Certified correlations of a spin-½ Heisenberg strip with four sites, one square and two hexagons per cell

Each cell n ∈ ℤ has spins aₙ, bₙ, cₙ and dₙ of length ½ (ħ = 1), and

H = Σₙ [aₙ·bₙ + bₙ·cₙ + aₙ·dₙ + dₙ·cₙ₊₁ + bₙ·aₙ₊₁ + cₙ·bₙ₊₁].

Bound the mean of O = bₙ·dₙ, averaged over n, in every ground state, and then other correlations.

Bounds are rounded outwards (lower ones down, upper ones up). Widths come from the printed bounds.

The spectrum of O runs from −0.75 to 0.25. A matrix-product state of bond dimension χ = 48 has energy at most U = −2.1997 per cell. A ground state of H is a trial state for H + tΣₙO, so if that operator's energy is at least L(t), then t⟨O⟩ ≥ L(t) − U.

For t = 1, that operator is the sum of the translates of

K = 0.2 a₁·b₁ + 0.8 a₂·b₂ + 0.1 b₁·c₁ + 0.9 b₂·c₂ + 0.7 a₁·d₁ + 0.3 a₂·d₂ + d₁·c₂ + 0.1 b₁·a₂ + 0.9 b₂·a₃ + c₁·b₂ + 0.5 b₁·d₁ + 0.5 b₂·d₂.

The lowest sectors of K begin at −2.258 for total spin ½, −2.264 for 3/2 and −2.181 for 5/2. So ⟨O⟩ ≥ (−2.264 + 2.1997)/1 ≥ −0.065.

Averaged over translations, any state's density matrix on the consecutive sites a₁, b₁, c₁, d₁, a₂, b₂, c₂, d₂, a₃, b₃, c₃ (written a₁…c₃) has equal marginals on its first and last seven spins. Minimizing the energy over all such matrices, at round values of t picked with hindsight from the optimization below, gives:

t | L(t) | ⟨O⟩
−20 | −7.139 | ≤ 0.247
−10 | −4.659 | ≤ 0.246
−5 | −3.438 | ≤ 0.248
0.5 | −2.233 | ≥ −0.067
1 | −2.175 | ≥ 0.024
2 | −2.311 | ≥ −0.056

With t optimized for each side, and shown rounded, the interval closes as follows. Each row rests on separate certificates, which are not printed. At infinite t, H drops out, which leaves a bound on O alone, such as an end of its spectrum. Widths are fractions of the operator's spectral range.

best cluster tried of each length, by L(0) | L(0) | best t (lower, upper) | ⟨O⟩ | width | time
b₁…d₂ | −2.680 | 2.0208, −∞ | −0.269 to 0.25 | 52% | 0.07 s
b₁…a₃ | −2.563 | 1.808, −∞ | −0.161 to 0.25 | 41% | 0.1 s
a₁…a₃ | −2.370 | 1.3228, −∞ | −0.023 to 0.25 | 27% | 0.2 s
c₁…d₃ | −2.324 | 1.11, −13 | 0.018 to 0.248 | 23% | 0.5 s
a₁…c₃ | −2.316 | 1.18, −9.0 | 0.029 to 0.246 | 22% | 2 s

Without any U, a₁…c₃ allows −0.75 to 0.25; with U = −1.49999 (χ = 1), −0.404 to 0.25; with U = −1.778 (χ = 2), −0.259 to 0.25; with U = −2.055 (χ = 4), −0.081 to 0.25; with U = −2.174 (χ = 8), 0.008 to 0.249.

The same method bounds other means. The last two columns, from the density matrix that gives L(0) and from the trial state, are uncertified.

operator | spectral range | proved on a₁…c₃ | width | at L(0) | trial state
aₙ·bₙ | 1 | −0.527 to −0.096 | 43% | −0.312 | −0.345
aₙ·dₙ | 1 | −0.646 to −0.236 | 41% | −0.468 | −0.434
bₙ·aₙ₊₁ | 1 | −0.574 to −0.163 | 41% | −0.378 | −0.321
cₙ·dₙ | 1 | −0.381 to 0.035 | 42% | −0.166 | −0.180
aₙ·cₙ | 1 | −0.001 to 0.243 | 24% | 0.164 | 0.184
bₙ·dₙ | 1 | 0.029 to 0.246 | 22% | 0.180 | 0.192
cₙ·aₙ₊₁ | 1 | 0.063 to 0.25 | 19% | 0.193 | 0.194
aₙ·aₙ₊₁ | 1 | 0.001 to 0.249 | 25% | 0.172 | 0.172
bₙ·bₙ₊₁ | 1 | 0.073 to 0.25 | 18% | 0.206 | 0.198

The signs of ⟨cₙ·dₙ⟩ and ⟨aₙ·cₙ⟩ stay open.